CH₂⁷⁺ as a scalene triangle: a lower bound from the local energy, built term by term

An electron moves around these fixed nuclei, with positions (x, y, z) in bohr:
  1: charge 6 at (0, 0, 0)
  2: charge 1 at (0.33, −0.25, 0)
  3: charge 1 at (0.69, −0.01, 0)
E is the ground-state energy. In atomic units, without the constant repulsion between the nuclei, H = −∇²/2 + V, where V is the sum over the nuclei of −(charge)/(distance from the nucleus). Write Δ for ∇².
A variational calculation with many Gaussians gives E ≈ −21.889 (computed). The task is to prove a lower bound without a basis set.

Terms that are alike share a coefficient, and are written as sums:
  Σ is over all the nuclei
  Σ_A is over nucleus 1
  Σ_B is over nucleus 2
  Σ_C is over nucleus 3
  Σ_K is over the pair (1, 2), 0.41 apart
  Σ_L is over the pair (2, 3), 0.43 apart
  Σ_M is over the pair (1, 3), 0.69 apart
Inside a sum, a is the electron's distance from the first nucleus and b from the second. So |∇a| = 1 and Δa = 2/a, and c = ∇a·∇b is the cosine of the angle between the directions to the two nuclei. Also r² = x² + y² + z².

The local energy of φ = exp(−S) is
  W = Hφ/φ = V + ΔS/2 − |∇S|²/2.
For any state ψ, integration by parts gives ⟨ψ|H − W|ψ⟩ = ∫|∇ψ − ψ∇φ/φ|²/2 ≥ 0, so E ≥ inf W (Barta's inequality). Here S must be finite inside the region. It may have cusps, but no kink across a surface, which would add a delta function to W. W is concave in the coefficients of S, so optimizing them is a convex problem with one constraint for each configuration, and only a few constraints are active. Adding a multiple of f to S changes W at the rate Δf/2 − ∇S·∇f. It can raise the best bound by at most its coefficient times the sum of these rates, weighted by the active constraints' Lagrange multipliers. Limits are for ε → 0⁺. Where W diverges, the constraint is that its leading coefficient is not negative, and the rates are those of that coefficient. The rates use the printed coefficients. Multipliers and optimized values are only computed. The multipliers add up to 1, apart from those where W diverges, and negligible ones are left out. “Proved” means that W ≥ the bound was verified for all configurations by interval arithmetic on boxes, with 1/r as a coordinate far away, and with each pole bounded through its coefficient. Proved bounds are rounded down, and the gaps and their percentages come from the bounds and E as printed.

Start with S = α Σ_A(a) + β Σ_B(a) + γ Σ_C(a), a product of orbitals on all the nuclei. W's poles at the nuclei must not be negative, so α ≥ 6, β ≥ 1 and γ ≥ 1. But far away all the ∇a are parallel, so |∇S|² tends to at least 64, and the best bound is only −32. S needs each cusp only near its own nucleus.

Each new term comes from a scan of simple ones, with additive constants sized from the variational calculation. Every candidate in turn is added, with all the coefficients roughly optimized, and one is picked by how close its bound comes to the computed E, with a penalty for a long formula. The other candidates shown are sampled afterwards, favouring those that gain, but leaving out any that beat it or nearly tie. Pairs of the candidates shown are tried too, though some may be skipped. A pair is kept only if it looks clearly better than those tried that include the term picked and have no tiny coefficient. The search also tries dropping a term that it added earlier. These tries are reported only when they are adopted.

Round 1. About 330 candidates are tried for a term δf, including these:
  f = ln(10 Σ_A(exp(−3a)) + Σ_B(exp(−3a)) + Σ_C(exp(−3a))).
  f = Σ_A(a²/(0.5 + a)), Δf = Σ_A(6/(0.5 + a) − 6a/(0.5 + a)² + 2a²/(0.5 + a)³).
  f = ln(Σ(1/(0.2 + a²))), for which, with m for the sum, ∇m = Σ((−2a/(0.2 + a²)²)∇a), Δm = Σ(8a²/(0.2 + a²)³ − 6/(0.2 + a²)²) and Δf = Δm/m − |∇m|²/m².
  f = x²/(0.01 + r²)², Δf = 2/(0.01 + r²)² − 28x²/(0.01 + r²)³ + 24r²x²/(0.01 + r²)⁴.
  f = Σ_C(ln(0.1 + a²)), Δf = Σ_C(6/(0.1 + a²) − 4a²/(0.1 + a²)²).
  f = ln(Σ_A(exp(−5a)) + Σ_B(exp(−5a)) + 0.7 Σ_C(exp(−5a))).
With all the coefficients optimized again:
  f | best δ | bound
  ln(10 Σ_A(exp(−3a)) + Σ_B(exp(−3a)) + Σ_C(exp(−3a))) | −1.3 | −22.15
  Σ_A(a²/(0.5 + a)) | −0.061 | −31.55
  ln(Σ(1/(0.2 + a²))) | no gain (meaning under about 1% of what is left to gain)
  x²/(0.01 + r²)² | no gain
  Σ_C(ln(0.1 + a²)) | no gain
  ln(Σ_A(exp(−5a)) + Σ_B(exp(−5a)) + 0.7 Σ_C(exp(−5a))) | −0.29 | −22.58
Keep ln(10 Σ_A(exp(−3a)) + Σ_B(exp(−3a)) + Σ_C(exp(−3a))), so that S = α Σ_A(a) + β Σ_B(a) + γ Σ_C(a) + δ ln(10 Σ_A(exp(−3a)) + Σ_B(exp(−3a)) + Σ_C(exp(−3a))).
With δ = −1.32, γ = 0.02, β = 0.07 and α = 2.24, E ≥ −22.16 is proved, which leaves a gap of 0.27 to the computed E.
At the optimum, the active constraints are:
  (1) (0.058, −0.024, 0.196), 0.21 from nucleus 1: multiplier 0.76
  (2) (−0.078, 0.056, 0.002), 0.096 from nucleus 1: multiplier 0.22
  (3) (0.37, −0.29, 0), 0.057 from nucleus 2: multiplier 0.02

Round 2. About 330 candidates are tried for a term ηf, including these:
  f = ln(0.7 Σ_A(exp(−8a)) + Σ_B(exp(−8a)) + Σ_C(exp(−8a))).
  f = Σ_B(1/(0.05 + a²)), Δf = Σ_B(8a²/(0.05 + a²)³ − 6/(0.05 + a²)²).
  f = ln(30 Σ_A(exp(−12a)) + Σ_B(exp(−12a)) + Σ_C(exp(−12a))).
  f = Σ_K(ln(a + b)), Δf = Σ_K(2/(a(a + b)) + 2/(b(a + b)) − 2(1 + c)/(a + b)²).
  f = Σ_K(a/(a + b)), Δf = Σ_K(2/(a(a + b)) − 2(2 + c)/(a + b)² − 2a/(b(a + b)²) + 4a(1 + c)/(a + b)³).
  f = ln(Σ_A(exp(−3a)) + 0.03 Σ_B(exp(−3a)) + Σ_C(exp(−3a))).
  f = Σ_B(1/(0.1 + a²)), Δf = Σ_B(8a²/(0.1 + a²)³ − 6/(0.1 + a²)²).
With all the coefficients optimized again:
  f | rates at (1), (2), (3) | weighted sum | best η | bound
  ln(0.7 Σ_A(exp(−8a)) + Σ_B(exp(−8a)) + Σ_C(exp(−8a))) | 14.6, −29.3, −84.7 | 3.0 | 0.0067 | −22.131
  Σ_B(1/(0.05 + a²)) | 29, 70, −740 | 23 | 0.0015 | −22.120
  ln(30 Σ_A(exp(−12a)) + Σ_B(exp(−12a)) + Σ_C(exp(−12a))) | 14, −50, −110 | −2.6 | −0.0071 | −22.131
  Σ_K(ln(a + b)) | −3.6, −5.7, 8.0 | −3.8 | −0.036 | −22.022
  Σ_K(a/(a + b)) | −2.7, 3.1, −15 | −1.7 | −0.029 | −22.111
  ln(Σ_A(exp(−3a)) + 0.03 Σ_B(exp(−3a)) + Σ_C(exp(−3a))) | 3.4, −9.2, 1.4 | 0.59 | 0.051 | −22.131
  Σ_B(1/(0.1 + a²)) | 11, 49, −210 | 15 | 0.0031 | −22.115
Keep Σ_K(ln(a + b)), so that S = α Σ_A(a) + β Σ_B(a) + γ Σ_C(a) + δ ln(10 Σ_A(exp(−3a)) + Σ_B(exp(−3a)) + Σ_C(exp(−3a))) + η Σ_K(ln(a + b)).
With η = −0.036, δ = −1.33, γ = 0.03, β = 0.129 and α = 2.265, E ≥ −22.026 is proved, which leaves a gap of 0.14.
At the optimum, the active constraints are:
  (1) (−0.01, 0.19, 0), 0.19 from nucleus 1: multiplier 0.53
  (2) (0.07, −0.12, 0), 0.14 from nucleus 1: multiplier 0.25
  (3) (−0.09, 0.09, 0), 0.13 from nucleus 1: multiplier 0.13
  (4) (0.04, 0.05, 0.22), 0.23 from nucleus 1: multiplier 0.09
  (5) (0.33 + ε, −0.25, 0), on nucleus 2: εW → β − 0.721δ + 2.42η − 1 (to three digits), multiplier 0.41

Round 3. About 320 candidates are tried for a term ζf, including these:
  f = Σ_K(a/(0.5 + b)), Δf = Σ_K(2/(a(0.5 + b)) − 2a/(b(0.5 + b)²) − 2c/(0.5 + b)² + 2a/(0.5 + b)³).
  f = ln(Σ_A(exp(−5a)) + 0.2 Σ_B(exp(−5a)) + Σ_C(exp(−5a))).
  f = ln(Σ(a)), for which, with m for the sum, ∇m = Σ((1)∇a), Δm = Σ(2/a) and Δf = Δm/m − |∇m|²/m².
One more from the sample is left out, because its weighted sum of rates is unreliable.
With all the coefficients optimized again:
  f | rates at (1), (2), (3), (4), (5) | weighted sum | best ζ | bound
  Σ_K(a/(0.5 + b)) | −0.89, 1.9, 1.2, −1.8, −1.7 | −0.70 | −0.060 | −21.998
  ln(Σ_A(exp(−5a)) + 0.2 Σ_B(exp(−5a)) + Σ_C(exp(−5a))) | 6.2, −6.0, −6.0, 9.7, −2.3 | 0.94 | 0.069 | −21.977
  ln(Σ(a)) | −5.1, 11, −6.5, −3.4, 1.2 | −0.61 | −0.030 | −22.016
Keep ln(Σ_A(exp(−5a)) + 0.2 Σ_B(exp(−5a)) + Σ_C(exp(−5a))), so that S = α Σ_A(a) + β Σ_B(a) + γ Σ_C(a) + δ ln(10 Σ_A(exp(−3a)) + Σ_B(exp(−3a)) + Σ_C(exp(−3a))) + η Σ_K(ln(a + b)) + ζ ln(Σ_A(exp(−5a)) + 0.2 Σ_B(exp(−5a)) + Σ_C(exp(−5a))).
With ζ = 0.069, η = −0.037, δ = −1.565, γ = 0.025, β = 0.118 and α = 1.916, E ≥ −21.981 is proved, which leaves a gap of 0.092.
At the optimum, the active constraints are:
  (1) (0.01, 0.09, 0.19), 0.21 from nucleus 1: multiplier 0.46
  (2) (0.05, −0.1, 0), 0.11 from nucleus 1: multiplier 0.23
  (3) (−0.1, 0.09, 0), 0.13 from nucleus 1: multiplier 0.21
  (4) (0.34, 0.2, 0.17), 0.43 from nucleus 1: multiplier 0.1
  (5) (0.33 + ε, −0.25, 0), on nucleus 2: εW → β − 0.721δ + 2.42η − 2.27ζ − 1 (to three digits), multiplier 0.35

Round 4. About 320 candidates are tried for a term κf, including these:
  f = ln(Σ(a)).
  f = x²/(0.1 + r²)², Δf = 2/(0.1 + r²)² − 28x²/(0.1 + r²)³ + 24r²x²/(0.1 + r²)⁴.
  f = Σ_L(a/(a + b)), Δf = Σ_L(2/(a(a + b)) − 2(2 + c)/(a + b)² − 2a/(b(a + b)²) + 4a(1 + c)/(a + b)³).
  f = Σ_M(ln(a + b)), Δf = Σ_M(2/(a(a + b)) + 2/(b(a + b)) − 2(1 + c)/(a + b)²).
With all the coefficients optimized again:
  f | rates at (1), (2), (3), (4), (5) | weighted sum | best κ | bound
  ln(Σ(a)) | −4.1, 12, −6.8, −2.9, 1.2 | −0.42 | −0.031 | −21.966
  x²/(0.1 + r²)² | 48, 43, −49, −4.6, 0 | 21 | no gain
  Σ_L(a/(a + b)) | −0.99, 3.6, −0.96, −2.7, 2.3 | 0.71 | 0.011 | −21.971
  Σ_M(ln(a + b)) | −3.4, 7.3, −5.1, −1.3, 0 | −1.1 | −0.042 | −21.946
Keep Σ_M(ln(a + b)), so that S = α Σ_A(a) + β Σ_B(a) + γ Σ_C(a) + δ ln(10 Σ_A(exp(−3a)) + Σ_B(exp(−3a)) + Σ_C(exp(−3a))) + η Σ_K(ln(a + b)) + ζ ln(Σ_A(exp(−5a)) + 0.2 Σ_B(exp(−5a)) + Σ_C(exp(−5a))) + κ Σ_M(ln(a + b)).
With κ = −0.04, ζ = 0.065, η = −0.03, δ = −1.54, γ = 0.07, β = 0.1105 and α = 2.0021, E ≥ −21.948 is proved, which leaves a gap of 0.059.
At the optimum, the active constraints are:
  (1) (−0.023, −0.037, 0.235), 0.24 from nucleus 1: multiplier 0.82
  (2) (0.32, 0.11, 0), 0.34 from nucleus 1: multiplier 0.1
  (3) (0.08, −0.02, 0), 0.082 from nucleus 1: multiplier 0.08
  (4) (ε, 0, 0), on nucleus 1: εW → α − 2.88δ + 2.42η − 4.73ζ + 1.45κ − 6 (to three digits), multiplier 1.4
  (5) (0.33 + ε, −0.25, 0), on nucleus 2: εW → β − 0.721δ + 2.42η − 2.27ζ − 1 (to three digits), multiplier 0.31

Round 5. About 320 candidates are tried for a term νf, including these:
  f = Σ_K(1/(a + b)), Δf = Σ_K(−2/(a(a + b)²) − 2/(b(a + b)²) + 4(1 + c)/(a + b)³).
  f = Σ_L(ln(a² + b²)), Δf = Σ_L(12/(a² + b²) − 4a²/(a² + b²)² − 4b²/(a² + b²)² − 8abc/(a² + b²)²).
  f = 1/Σ(a), for which, with m for the sum, ∇m = Σ((1)∇a), Δm = Σ(2/a) and Δf = 2|∇m|²/m³ − Δm/m².
  f = Σ_M(b/(0.05 + a)), Δf = Σ_M(2/(b(0.05 + a)) − 2b/(a(0.05 + a)²) − 2c/(0.05 + a)² + 2b/(0.05 + a)³).
Two more from the sample are left out, because their weighted sums of rates are unreliable.
With all the coefficients optimized again:
  f | rates at (1), (2), (3), (4), (5) | weighted sum | best ν | bound
  Σ_K(1/(a + b)) | 14, 12, −77, −5.8, −5.8 | −3.4 | −0.010 | −21.926
  Σ_L(ln(a² + b²)) | −6.0, 18, 26, 0, 0 | −1.0 | −0.0012 | −21.944
  1/Σ(a) | 4.1, −1.9, −19, −0.82, −1.4 | 0.07 | no gain
  Σ_M(b/(0.05 + a)) | 39, 36, 150, −280, 0 | −340 | −0.0000032 | −21.945
Keep Σ_K(1/(a + b)), so that S = α Σ_A(a) + β Σ_B(a) + γ Σ_C(a) + δ ln(10 Σ_A(exp(−3a)) + Σ_B(exp(−3a)) + Σ_C(exp(−3a))) + η Σ_K(ln(a + b)) + ζ ln(Σ_A(exp(−5a)) + 0.2 Σ_B(exp(−5a)) + Σ_C(exp(−5a))) + κ Σ_M(ln(a + b)) + ν Σ_K(1/(a + b)).
With ν = −0.01, κ = −0.034, ζ = 0.065, η = −0.068, δ = −1.537, γ = 0.065, β = 0.1456 and α = 2.037, E ≥ −21.928 is proved, which leaves a gap of 0.039.
At the optimum, the active constraints are:
  (1) (0.104, 0.027, 0), 0.11 from nucleus 1: multiplier 0.243
  (2) (−0.16, 0.07, 0), 0.17 from nucleus 1: multiplier 0.23
  (3) (−0.05, −0.12, 0), 0.13 from nucleus 1: multiplier 0.2
  (4) (−0.03, 0.05, 0.27), 0.28 from nucleus 1: multiplier 0.18
  (5) (0.33, 0.25, 0.28), 0.50 from nucleus 1: multiplier 0.14
  (6) (0.338, −0.265, 0), 0.017 from nucleus 2: multiplier 0.007

Round 6. About 310 candidates are tried for a term τf, including these:
  f = Σ_M(ab/(0.5 + a + b)), Δf = Σ_M(2a/(b(0.5 + a + b)) + 2b/(a(0.5 + a + b)) + 2c/(0.5 + a + b) − 2a(2 + c)/(0.5 + a + b)² − 2b(2 + c)/(0.5 + a + b)² + 4ab(1 + c)/(0.5 + a + b)³).
  f = x²y²/(0.01 + r²)³, Δf = 2x²/(0.01 + r²)³ + 2y²/(0.01 + r²)³ − 66x²y²/(0.01 + r²)⁴ + 48r²x²y²/(0.01 + r²)⁵.
  f = ln(Σ_A(exp(−5a)) + Σ_B(exp(−5a)) + 0.2 Σ_C(exp(−5a))).
  f = Σ_M(ab/(0.2 + a + b)), Δf = Σ_M(2a/(b(0.2 + a + b)) + 2b/(a(0.2 + a + b)) + 2c/(0.2 + a + b) − 2a(2 + c)/(0.2 + a + b)² − 2b(2 + c)/(0.2 + a + b)² + 4ab(1 + c)/(0.2 + a + b)³).
One more from the sample is left out, because its weighted sum of rates is unreliable.
With all the coefficients optimized again:
  f | rates at (1), (2), (3), (4), (5), (6) | weighted sum | best τ | bound
  Σ_M(ab/(0.5 + a + b)) | 1.1, −0.61, 0.52, −1.4, −1.0, −0.49 | −0.16 | −0.010 | −21.925
  x²y²/(0.01 + r²)³ | 370, −200, −400, 4.8, 3.1, −8.8 | −35 | no gain
  ln(Σ_A(exp(−5a)) + Σ_B(exp(−5a)) + 0.2 Σ_C(exp(−5a))) | −13, 5.3, −4.6, 14, 19, −230 | 0.71 | 0.016 | −21.914
  Σ_M(ab/(0.2 + a + b)) | 1.3, −0.80, 0.52, −1.7, −1.2, −0.66 | −0.24 | −0.0061 | −21.925
Keep ln(Σ_A(exp(−5a)) + Σ_B(exp(−5a)) + 0.2 Σ_C(exp(−5a))), so that S = α Σ_A(a) + β Σ_B(a) + γ Σ_C(a) + δ ln(10 Σ_A(exp(−3a)) + Σ_B(exp(−3a)) + Σ_C(exp(−3a))) + η Σ_K(ln(a + b)) + ζ ln(Σ_A(exp(−5a)) + 0.2 Σ_B(exp(−5a)) + Σ_C(exp(−5a))) + κ Σ_M(ln(a + b)) + ν Σ_K(1/(a + b)) + τ ln(Σ_A(exp(−5a)) + Σ_B(exp(−5a)) + 0.2 Σ_C(exp(−5a))).
With τ = 0.016, ν = −0.01, κ = −0.034, ζ = 0.072, η = −0.068, δ = −1.663, γ = 0.062, β = 0.142 and α = 1.7771, E ≥ −21.916 is proved, which leaves a gap of 0.027.

In all, S = 1.7771 Σ_A(a) + 0.142 Σ_B(a) + 0.062 Σ_C(a) − 1.663 ln(10 Σ_A(exp(−3a)) + Σ_B(exp(−3a)) + Σ_C(exp(−3a))) − 0.068 Σ_K(ln(a + b)) + 0.072 ln(Σ_A(exp(−5a)) + 0.2 Σ_B(exp(−5a)) + Σ_C(exp(−5a))) − 0.034 Σ_M(ln(a + b)) − 0.01 Σ_K(1/(a + b)) + 0.016 ln(Σ_A(exp(−5a)) + Σ_B(exp(−5a)) + 0.2 Σ_C(exp(−5a)))
gives E ≥ −21.916. The gap is 0.12% of the binding energy, −E.